Weighted Anderson clusters for the spin-(1, 1, ½, ½) Heisenberg ladder with alternating rungs

Each cell n ∈ ℤ has spins aₙ, bₙ, cₙ and dₙ of lengths 1, 1, ½ and ½ (ħ = 1), and

H = Σₙ [aₙ·cₙ + bₙ·dₙ + cₙ·aₙ₊₁ + dₙ·bₙ₊₁ + 0.5 aₙ·bₙ + 0.75 cₙ·dₙ].

Bound the ground-state energy per cell, e, by sharing each coupling among its copies in a finite cluster, equally and then optimally.

Gaps and percentage ranges come from the printed, rounded bounds, and the ranges are rounded outwards (lower ends down, upper ends up).

If the translates of K add up to H, then e is at least K's lowest level. All bounds are verified and rounded outwards. On the consecutive sites a₁, b₁, c₁, d₁, a₂, b₂ (written a₁…b₂), equal shares give

K = a₁·c₁ + b₁·d₁ + c₁·a₂ + d₁·b₂ + (1/4) (a₁·b₁ + a₂·b₂) + (3/4) c₁·d₁.

The lowest sectors of K begin at −3.884 for total spin 0 (9 multiplets), −3.673 for 1 (21), −3.255 for 2 (21) and −2.631 for 3 (13). So e ≥ −3.884.

On a₁…c₂, equal shares give

K = (1/2) (a₁·c₁ + a₂·c₂) + b₁·d₁ + c₁·a₂ + d₁·b₂ + (1/4) (a₁·b₁ + a₂·b₂) + (3/4) c₁·d₁.

The lowest sectors of K begin at −3.85605 for total spin ½ (30 multiplets), −3.570 for 3/2 (42), −3.046 for 5/2 (34) and −2.201 for 7/2 (18). So e ≥ −3.857.

The lowest multiplet has ⟨a₁·c₁⟩ = −0.59 and ⟨a₂·c₂⟩ = −0.87; ⟨a₁·b₁⟩ = −1.58 and ⟨a₂·b₂⟩ = −1.17. To first order, moving part of a positive coupling to a copy with a higher mean raises the level. Optimizing and rounding gives

K = 0.7 a₁·c₁ + 0.3 a₂·c₂ + b₁·d₁ + c₁·a₂ + d₁·b₂ + 0.1 a₁·b₁ + 0.4 a₂·b₂ + 0.75 c₁·d₁.

The lowest sectors of K begin at −3.7993 for total spin ½, −3.595 for 3/2, −3.203 for 5/2 and −2.390 for 7/2. So e ≥ −3.800.

Matrix-product states of bond dimension χ give e ≤ −3.146 (χ = 2), −3.552 (χ = 4), −3.586 (χ = 8), −3.610 (χ = 16) and −3.613 (χ = 32 to 48). For 11 of the 20 clusters tried, picked by their results, the table has the lower bound with equal shares, that level's total spin, and the bound with optimized shares. A gap is the distance to −3.613 as a fraction of |e| ≈ 3.613.

cluster | spins | states | equal shares | total spin | gap | optimized | gap | time
c₁…d₂ | 6 | 144 | −4.334 | 0 | 20% | −4.334 | 20% | 0.03 s
b₁…c₂ | 6 | 216 | −3.930 | 3/2 | 8.8% | −3.930 | 8.8% | 0.01 s
d₁…a₃ | 6 | 216 | −3.930 | 3/2 | 8.8% | −3.930 | 8.8% | 0.01 s
a₁…b₂ | 6 | 324 | −3.884 | 0 | 7.5% | −3.884 | 7.5% | 0.02 s
a₁…c₂ | 7 | 648 | −3.857 | ½ | 6.8% | −3.800 | 5.2% | 0.05 s
a₁…d₂ | 8 | 1296 | −3.988 | 0 | 10% | −3.777 | 4.5% | 0.1 s
c₁…c₃ | 9 | 2592 | −3.917 | ½ | 8.4% | −3.741 | 3.5% | 0.1 s
a₁…a₃ | 9 | 3888 | −3.816 | 1 | 5.6% | −3.722 | 3.0% | 0.2 s
a₁…b₃ | 10 | 11664 | −3.774 | 0 | 4.5% | −3.698 | 2.4% | 0.9 s
b₁…c₃ | 10 | 7776 | −3.788 | 3/2 | 4.8% | −3.697 | 2.3% | 0.5 s
b₁…d₃ | 11 | 15552 | −3.836 | 1 | 6.2% | −3.691 | 2.2% | 1 s

So −3.691 ≤ e ≤ −3.613. The lower bound comes from the row b₁…d₃, whose shares are listed below. The cluster c₁…d₂, which cuts a₁·c₁, b₁·d₁ on the left and c₂·a₃, d₂·b₃ on the right, leaves an optimized gap of 0.721, which is 2.7 times the 0.271 of a₁…b₂, which cuts c₀·a₁, d₀·b₁ on the left and a₂·c₂, b₂·d₂ on the right. On c₁…c₃ optimizing gains 0.176. With the rest kept equal, reweighting aₙ·cₙ, cₙ·aₙ₊₁ and dₙ·bₙ₊₁ alone recovers 52% of the unrounded gain; aₙ·bₙ alone, 5%; cₙ·dₙ alone, 5% (separate gains need not add up).

On b₁…d₃, the rounded shares below, listed from left to right, prove e ≥ −3.691. At the optimum, some state of the lowest level gives all copies of a term one mean. The means are uncertified.

term | copies' means at equal shares | new shares | common mean at the optimum | trial state
aₙ·cₙ | −0.65, −0.89 | 0.85, 0.15 | −0.712 | −0.684
bₙ·dₙ | −0.62, −0.58, −0.85 | 0.33, 0.6, 0.07 | −0.699 | −0.684
cₙ·aₙ₊₁ | −0.90, −0.70 | 0.21, 0.79 | −0.710 | −0.684
dₙ·bₙ₊₁ | −0.77, −0.78 | 0.51, 0.49 | −0.701 | −0.684
aₙ·bₙ | −1.25, −1.19 | 0.33, 0.17 | −1.344 | −1.352
cₙ·dₙ | −0.24, −0.25, −0.31 | 0.15, 0.63, −0.03 | −0.263 | −0.268

The classical energy is −2.6875, so fluctuations deepen it by 34.4 to 37.4%. Linear spin-wave theory gives −3.5475, above [−3.691, −3.613].

With coupling J on cₙ·dₙ, the cluster a₁…c₂ has these rounded best shares. The upper bounds use χ ≤ 16.

J | equal-share bound | shares of aₙ·cₙ | aₙ·bₙ | e ≥ | e ≤
0.375 | −3.776 | 0.7, 0.3 | 0.1, 0.4 | −3.718 | −3.517
1.125 | −3.955 | 0.7, 0.3 | 0.1, 0.4 | −3.899 | −3.719
1.5 | −4.072 | 0.7, 0.3 | 0.1, 0.4 | −4.014 | −3.844
2.25 | −4.355 | 0.75, 0.25 | 0, 0.5 | −4.294 | −4.140